Random isotopes in a harmonic cross-linked ladder: the zero-point energy

Atoms of mass 1 on the infinite cross-linked ladder (two legs, with both diagonals in every square) have one displacement x each. A site has 2 leg bonds, 1 rung bond and 2 diagonal bonds. A bond costs ½K(x_i − x_j)², with K = 1 (leg), 3 (rung) and 2 (diagonal), and each site has a tether 2x². Independently, with probability 3/4, each atom has its mass multiplied by 4.
Bound the quantum ground-state energy per atom, e, with ħ = 1.

Bounds and ranges, including those in percent, are rounded outwards (lower ends down, upper ends up). Gaps and other percentages come from the printed bounds.

Let ξ = 1 or 1/4 be the factor on an atom's inverse mass, so that ξ_k = ⟨ξᵏ⟩ = 7/16, 19/64, 67/256, 259/1024, 1027/4096. With D the force-constant matrix in mass-weighted coordinates, e = ½ tr √D per atom. This is 1.770002 to 1.770003 if every ξ = 1, and 0.885001 to 0.885002 if every ξ = 1/4. It is jointly concave in the ξ's and, as a trace norm, jointly convex in their square roots. By Jensen's inequality, the uniform crystal with ξ = 7/16 gives e ≤ 1.1708, and that with ξ = 25/64 = ⟨√ξ⟩² gives e ≥ 1.1062. The latter is also the energy of two pure domains, up to rounding.

At most μ₀ = 1 mode per atom can have ω > 0. The moments μ_k = tr Dᵏ per atom are sums over closed walks on the atoms. Staying has the weight 13/m, and stepping along a bond −K/m. Using one atom j times brings a factor ξ_j:
μ₁ = 13ξ₁ = 91/16
μ₂ = 169ξ₂ + 19ξ₁² = 13775/256
μ₃ = 2197ξ₃ + 741ξ₁ξ₂ − 72ξ₁³ = 681175/1024
μ₄ = 28561ξ₄ + 12844ξ₁ξ₃ + 6537ξ₂² − 3252ξ₁²ξ₂ + 260ξ₁⁴ ≈ 9095.460
μ₅ = 371293ξ₅ + 208715ξ₁ξ₄ + 216190ξ₂ξ₃ − 44850ξ₁²ξ₃ − 46530ξ₁ξ₂² + 13420ξ₁³ξ₂ − 600ξ₁⁵ ≈ 129271.5

Now 2e sums ω over the modes, and μ_k sums ω²ᵏ. By Hölder's inequality, e ≤ ½√(μ₀μ₁) ≤ 1.1925 and e ≥ ½√(μ₁³/μ₂) ≥ 0.9245. Polynomials that are nonnegative for ω ≥ 0 and have no odd power beyond ω, summed over the modes, do better:
(ω − 2)²(ω − 3.5)²(ω² + 11ω + 37.25) = ω⁶ − 39.5ω⁴ + 850.3125ω² − 2329.25ω + 1825.25 ≥ 0, so 4658.5e ≤ 1825.25μ₀ + 850.3125μ₁ − 39.5μ₂ + μ₃, or e ≤ 1.1165.
ω(ω − 2)²(ω − 4)²(11ω³ + 132ω² + 556ω + 864) = 11ω⁸ − 456ω⁶ + 6576ω⁴ − 47360ω² + 55296ω ≥ 0, so 110592e ≥ 47360μ₁ − 6576μ₂ + 456μ₃ − 11μ₄, or e ≥ 1.0742.

Such polynomials with n double roots need the moments up to μ_2n, and the best roots are Gauss nodes. The moments are exact, from an expansion in the fluctuations of ξ with the listed number of terms.
n | μ_2n/μ_(2n−1) | terms | e ≥ | e ≤ | gap/upper bound | seconds from n − 1 to n
2 | 13.7 | 618 | 1.081 | 1.114 | 3.0% | 0.002
3 | 14.5 | 3214 | 1.0970 | 1.1095 | 1.1% | 0.005
4 | 14.8 | 13202 | 1.1039 | 1.1077 | 0.34% | 0.02
5 | 15.1 | 50094 | 1.10661 | 1.10746 | 0.077% | 0.06
6 | 15.4 | 182064 | 1.10704 | 1.10742 | 0.034% | 0.3
8 | 15.7 | 2191022 | 1.107355 | 1.107389 | 0.0031% | 4
In all, 1.107355 ≤ e ≤ 1.107389.

The random mixture lies 0.099% to 0.103% above two pure domains, so zero-point motion strictly favours demixing. At other probabilities, with n = 7:
probability | μ₁ | μ₂ | e ≥ | e ≤ | excess over domains
0.1 | 12.025 | 169.41 | 1.682064 | 1.682081 | 0.033% to 0.035%
0.25 | 10.5625 | 141.93 | 1.549896 | 1.549941 | 0.073% to 0.077%
0.5 | 8.125 | 97.203125 | 1.328959 | 1.329055 | 0.109% to 0.118%
0.9 | 4.225 | 28.413125 | 0.973961 | 0.974045 | 0.047% to 0.056%